Do the charges −1, −1.05 and 0.95 bind at masses 1, 0.9 and ∞?

In the 3D continuum (ħ = 1), three particles with masses 1, 0.9 and ∞ and charges −1, −1.05 and 0.95 have
H = p₁²/2 + 5p₂²/9 + 1.05/r₁₂ − 0.95/r₁₃ − 0.9975/r₂₃.
E is the bottom of the spectrum, with particle 3 fixed.

Final and intermediate bounds are rounded outwards (lower ones down, upper ones up), with their coefficients rounded in the safe direction. Percentages come from the printed numbers.

1. The threshold. The atom 13 has reduced mass 1 and energy −0.45125 and the atom 23 has reduced mass 0.9 and energy −0.4477528125, so binding means E < −0.45125. Far away, particle 2 feels 0.0525/r, so any binding has to come from short distances.

2. One exponential. Any state's mean energy bounds E from above. Put r₁₂ = x + y, r₁₃ = x + z, r₂₃ = y + z, with volume r₁₂r₁₃r₂₃ dx dy dz. For the weight exp(−αx − βy − γz), let Π = αβγ. In units of 1/Π³, the overlap (the integral of 1) is 2(α + β + γ)(αβ + αγ + βγ) − 4Π, and the integral of 1/r₁₂ is 2α²β² + (α + β + γ)Π. By parts, ψ = e^(−F) has ⟨p²⟩ = ⟨∇²F⟩/2. Between two exponentials with exponents a, b and a′, b′ at a particle, its p² gives (a + b)(a′ + b′) − (ab′ + a′b)(1 − cos θ), with θ the angle there, and the integral of 1 − cos θ₁ is 4α²(β + γ). Take ψ = exp(−13r₁₃/2 − r₂₃/2).
ψ² has (α, β, γ) = (13, 1, 14), Π = 182 and overlap 2·28·209 − 4·182 = 10976. 1/r₁₂ gives 2·13² + 5096 = 5434, 1/r₁₃ gives 2·182² + 5096 = 71344 and 1/r₂₃ gives 2·14² + 5096 = 5488.
Then p₁² gives (13/2)·71344 = 463736 and p₂² gives (1/2)·5488 = 2744. The kinetic energy is (1/2)·463736 + (5/9)·2744 = 2100532/9 and the net attraction is −1.05·5434 + 0.95·71344 + 0.9975·5488 = 67545.38.
Multiplying the exponents by λ gives ⟨H⟩ ≤ 21.2639λ² − 6.15391λ. At λ ≈ 0.1447, E ≤ −6.15391²/(4·21.2639) ≤ −0.44524. That is 1.3% above −0.45125.

3. Two exponentials. Take ψ = φ + 0.8χ, with φ = exp(2r₁₂ − 5r₁₃ − 9r₂₃) and χ = exp(r₁₂ − 9r₁₃ − 3r₂₃).
φ² has (α, β, γ) = (6, 14, 28), Π = 2352 and overlap 2·48·644 − 4·2352 = 52416. 1/r₁₂ gives 2·84² + 112896 = 127008, 1/r₁₃ gives 2·168² + 112896 = 169344 and 1/r₂₃ gives 2·392² + 112896 = 420224.
Then p₁² gives −2·127008 + 5·169344 = 592704 and p₂² gives −2·127008 + 9·420224 = 3528000. The kinetic energy is (1/2)·592704 + (5/9)·3528000 = 2256352 and the net attraction is −1.05·127008 + 0.95·169344 + 0.9975·420224 = 446691.84.
φχ has (α, β, γ) = (11, 9, 26), Π = 2574 and overlap 2·46·619 − 4·2574 = 46652. 1/r₁₂ gives 2·99² + 118404 = 138006, 1/r₁₃ gives 2·286² + 118404 = 281996 and 1/r₂₃ gives 2·234² + 118404 = 227916. The three 1 − cos θ give 16940, 11988 and 54080.
Then p₁² gives 24·46652 + 23·16940 = 1509268 and p₂² gives 14·46652 + 15·11988 = 832948. The kinetic energy is (1/2)·1509268 + (5/9)·832948 = 10956446/9 and the net attraction is −1.05·138006 + 0.95·281996 + 0.9975·227916 = 350336.11.
χ² has (α, β, γ) = (16, 4, 24), Π = 1536 and overlap 2·44·544 − 4·1536 = 41728. 1/r₁₂ gives 2·64² + 67584 = 75776, 1/r₁₃ gives 2·384² + 67584 = 362496 and 1/r₂₃ gives 2·96² + 67584 = 86016.
Then p₁² gives −75776 + 9·362496 = 3186688 and p₂² gives −75776 + 3·86016 = 182272. The kinetic energy is (1/2)·3186688 + (5/9)·182272 = 15251456/9 and the net attraction is −1.05·75776 + 0.95·362496 + 0.9975·86016 = 350607.36.
Relative to φ², the other two have the weights 1.6·(392/429)³ ≈ 1.22069259 and 0.64·(49/32)³ ≈ 2.29783203. The sums are about 205247.69 for the norm, 7636322.7 for the kinetic energy and 1679981.4 for the attraction.
Multiplying the exponents by λ gives ⟨H⟩ ≤ 37.2055λ² − 8.18514λ. At λ ≈ 0.1100, E ≤ −8.18514²/(4·37.2055) ≤ −0.45017.

4. Bazley's lower bound. Without 1.05/r₁₂ the ground state is exp(−0.95r₁₃ − 0.89775r₂₃), at −0.45125 − 0.4477528125 = −0.8990028125, and the next level is 0.335814609375 higher. The bare ground state has ⟨r₁₂⟩ = 3/1.9 + 3/1.7955 − (3·0.95² + 7·0.95·0.89775 + 3·0.89775²)/(2·1.84775³) ≤ 2.371, so by Cauchy–Schwarz 1.05/r₁₂ is at least 1.05/2.371 times its projector. That lifts this one state and leaves the next level where it is.
E ≥ −0.8990028125 + min(1.05/2.371, 0.335814609375) ≥ −0.56319.

Result: −0.56319 ≤ E ≤ −0.45125, the threshold itself. The trial states reach only −0.45017, so they fail to prove binding. A large basis reaches −0.45451 (uncertified).

Second case. Three particles with masses 1, 0.9 and ∞ and charges −1, −1.1 and 0.95 have
H = p₁²/2 + 5p₂²/9 + 1.1/r₁₂ − 0.95/r₁₃ − 1.045/r₂₃.

1. The threshold. The atom 13 has reduced mass 1 and energy −0.45125 and the atom 23 has reduced mass 0.9 and energy −0.49141125, so binding means E < −0.49141125. Far away, particle 1 feels 0.15/r, so any binding has to come from short distances.

2. One exponential. Take ψ = exp(−r₁₃/2 − 13r₂₃/2).
ψ² has (α, β, γ) = (1, 13, 14), Π = 182 and overlap 2·28·209 − 4·182 = 10976. 1/r₁₂ gives 2·13² + 5096 = 5434, 1/r₁₃ gives 2·14² + 5096 = 5488 and 1/r₂₃ gives 2·182² + 5096 = 71344.
Then p₁² gives (1/2)·5488 = 2744 and p₂² gives (13/2)·71344 = 463736. The kinetic energy is (1/2)·2744 + (5/9)·463736 = 2331028/9 and the net attraction is −1.1·5434 + 0.95·5488 + 1.045·71344 = 73790.68.
Multiplying the exponents by λ gives ⟨H⟩ ≤ 23.5973λ² − 6.72291λ. At λ ≈ 0.1425, E ≤ −6.72291²/(4·23.5973) ≤ −0.47884. That is 2.6% above −0.49141125.

3. Two exponentials. Take ψ = φ + χ/2, with φ = exp(−r₁₃ − 14r₂₃) and χ = exp(−13r₁₃ − 3r₂₃).
φ² has (α, β, γ) = (2, 28, 30), Π = 1680 and overlap 2·60·956 − 4·1680 = 108000. 1/r₁₂ gives 2·56² + 100800 = 107072, 1/r₁₃ gives 2·60² + 100800 = 108000 and 1/r₂₃ gives 2·840² + 100800 = 1512000.
Then p₁² gives 108000 and p₂² gives 14·1512000 = 21168000. The kinetic energy is (1/2)·108000 + (5/9)·21168000 = 11814000 and the net attraction is −1.1·107072 + 0.95·108000 + 1.045·1512000 = 1564860.8.
φχ has (α, β, γ) = (14, 17, 31), Π = 7378 and overlap 2·62·1199 − 4·7378 = 119164. 1/r₁₂ gives 2·238² + 457436 = 570724, 1/r₁₃ gives 2·434² + 457436 = 834148 and 1/r₂₃ gives 2·527² + 457436 = 1012894. The three 1 − cos θ give 37632, 52020 and 119164.
Then p₁² gives 13·119164 = 1549132 and p₂² gives 42·119164 = 5004888. The kinetic energy is (1/2)·1549132 + (5/9)·5004888 = 10665178/3 and the net attraction is −1.1·570724 + 0.95·834148 + 1.045·1012894 = 1223118.43.
χ² has (α, β, γ) = (26, 6, 32), Π = 4992 and overlap 2·64·1180 − 4·4992 = 131072. 1/r₁₂ gives 2·156² + 319488 = 368160, 1/r₁₃ gives 2·832² + 319488 = 1703936 and 1/r₂₃ gives 2·192² + 319488 = 393216.
Then p₁² gives 13·1703936 = 22151168 and p₂² gives 3·393216 = 1179648. The kinetic energy is (1/2)·22151168 + (5/9)·1179648 = 11730944 and the net attraction is −1.1·368160 + 0.95·1703936 + 1.045·393216 = 1624673.92.
Relative to φ², the other two have the weights (120/527)³ ≈ 0.01180625 and (1/4)·(35/104)³ ≈ 0.009528930. The sums are about 110655.9 for the norm, 11967760 for the kinetic energy and 1594783 for the attraction.
Multiplying the exponents by λ gives ⟨H⟩ ≤ 108.153λ² − 14.4120λ. At λ ≈ 0.06663, E ≤ −14.4120²/(4·108.153) ≤ −0.48012.

4. Bazley's lower bound. Without 1.1/r₁₂ the ground state is exp(−0.95r₁₃ − 0.9405r₂₃), at −0.45125 − 0.49141125 = −0.94266125, and the next level is 0.3384375 higher. The bare ground state has ⟨r₁₂⟩ = 3/1.9 + 3/1.881 − (3·0.95² + 7·0.95·0.9405 + 3·0.9405²)/(2·1.8905³) ≤ 2.315, so by Cauchy–Schwarz 1.1/r₁₂ is at least 1.1/2.315 times its projector.
E ≥ −0.94266125 + min(1.1/2.315, 0.3384375) ≥ −0.60423.

Result: −0.60423 ≤ E ≤ −0.49141125, the threshold itself. The trial states reach only −0.48012, so they fail to prove binding. Their failure doesn't prove its absence.